Bazley's bounds for two particles on a sphere, with Lorentzian repulsion

Two spin-½ fermions on the surface of a sphere in ℝ³ have H = −½(∇₁² + ∇₂²) + V, with V = 3/(1 + r²) along the chord r, for unit radius. E is the second level of symmetry ³Pᵉ, whose states are functions of r times x₁y₂ − x₂y₁.

Bounds are rounded outwards (lower ones down, upper ones up). Gaps come from the printed numbers.

Write the state as f(r) times the free state with orbital momenta 1 and 1. On f, H = 2 + K + V, and means ⟨…⟩ have the weight r³(4 − r²) on [0, 2]. Here Krᵏ = ¼k(k + 6) rᵏ − k(k + 2) rᵏ⁻², so Kr² = −8 + 4r² and Kr⁴ = −24r² + 10r⁴. ⟨Krᵏ⟩ = 0 gives ⟨r²⟩ = 2, ⟨r⁴⟩ = 24/5, ⟨r⁶⟩ = 64/5, ⟨r⁸⟩ = 256/7 and ⟨r¹⁰⟩ = 768/7.

K has eigenfunctions f₀ = 1, f₁ = 1 − (1/2)r² and f₂ = 1 − (5/4)r² + (5/16)r⁴, at 0, 4 and 10, and ⟨f₁²⟩ = ⟨1 − r² + (1/4)r⁴⟩ = 1 − 2 + 6/5 = 1/5 and ⟨f₂²⟩ = ⟨1 − (5/2)r² + (35/16)r⁴ − (25/32)r⁶ + (25/256)r⁸⟩ = 1 − 5 + 21/2 − 10 + 25/7 = 1/14. If P projects on the first n, Schwarz's inequality gives Bazley's V ≥ P(PV⁻¹P)⁻¹P. K plus this smaller operator is an n × n matrix with all other levels untouched, so its levels are lower bounds. V⁻¹ = (1 + r²)/3 needs
⟨f₀|1 + r²|f₀⟩ = ⟨1 + r²⟩ = 1 + 2 = 3
⟨f₀|1 + r²|f₁⟩ = ⟨1 + (1/2)r² − (1/2)r⁴⟩ = 1 + 1 − 12/5 = −2/5
⟨f₁|1 + r²|f₁⟩ = ⟨1 − (3/4)r⁴ + (1/4)r⁶⟩ = 1 − 18/5 + 16/5 = 3/5
⟨f₀|1 + r²|f₂⟩ = ⟨1 − (1/4)r² − (15/16)r⁴ + (5/16)r⁶⟩ = 1 − 1/2 − 9/2 + 4 = 0
⟨f₁|1 + r²|f₂⟩ = ⟨1 − (3/4)r² − (13/16)r⁴ + (25/32)r⁶ − (5/32)r⁸⟩ = 1 − 3/2 − 39/10 + 10 − 40/7 = −4/35
⟨f₂|1 + r²|f₂⟩ = ⟨1 − (3/2)r² − (5/16)r⁴ + (45/32)r⁶ − (175/256)r⁸ + (25/256)r¹⁰⟩ = 3/14.
Normalized, V⁻¹ ≈ [[1.000, −0.2981, 0], [−0.2981, 1.000, −0.3187], [0, −0.3187, 1.000]], which is inverted before rounding.
For n = 2, inverting and adding K gives [[1.0976, 0.3272], [0.3272, 5.0976]], with second eigenvalue 3.0976 + √(2² + 0.3272²) ≈ 5.124 < 10, so E − 2 ≥ 5.124.
For n = 3, inverting and adding K gives [[1.110, 0.368, 0.117], [0.368, 5.235, 0.394], [0.117, 0.394, 11.125]], with second eigenvalue 5.240 < 18, so E − 2 ≥ 5.240.

Rayleigh–Ritz in the same functions gives upper bounds. Here are the bounds on E − 2, with gaps relative to V's shift of this level, about 1.25.
n | lower | upper | gap
2 | 5.124 | 5.291 | 13%
3 | 5.240 | 5.255 | 1.2%
4 | 5.2517 | 5.2534 | 0.14%
8 | 5.25326600 | 5.25326652 | 4.2×10⁻⁵%
16 | 5.25326650670 | 5.25326650671 | 8.0×10⁻¹⁰%
Altogether 7.25326650670 ≤ E ≤ 7.25326650671.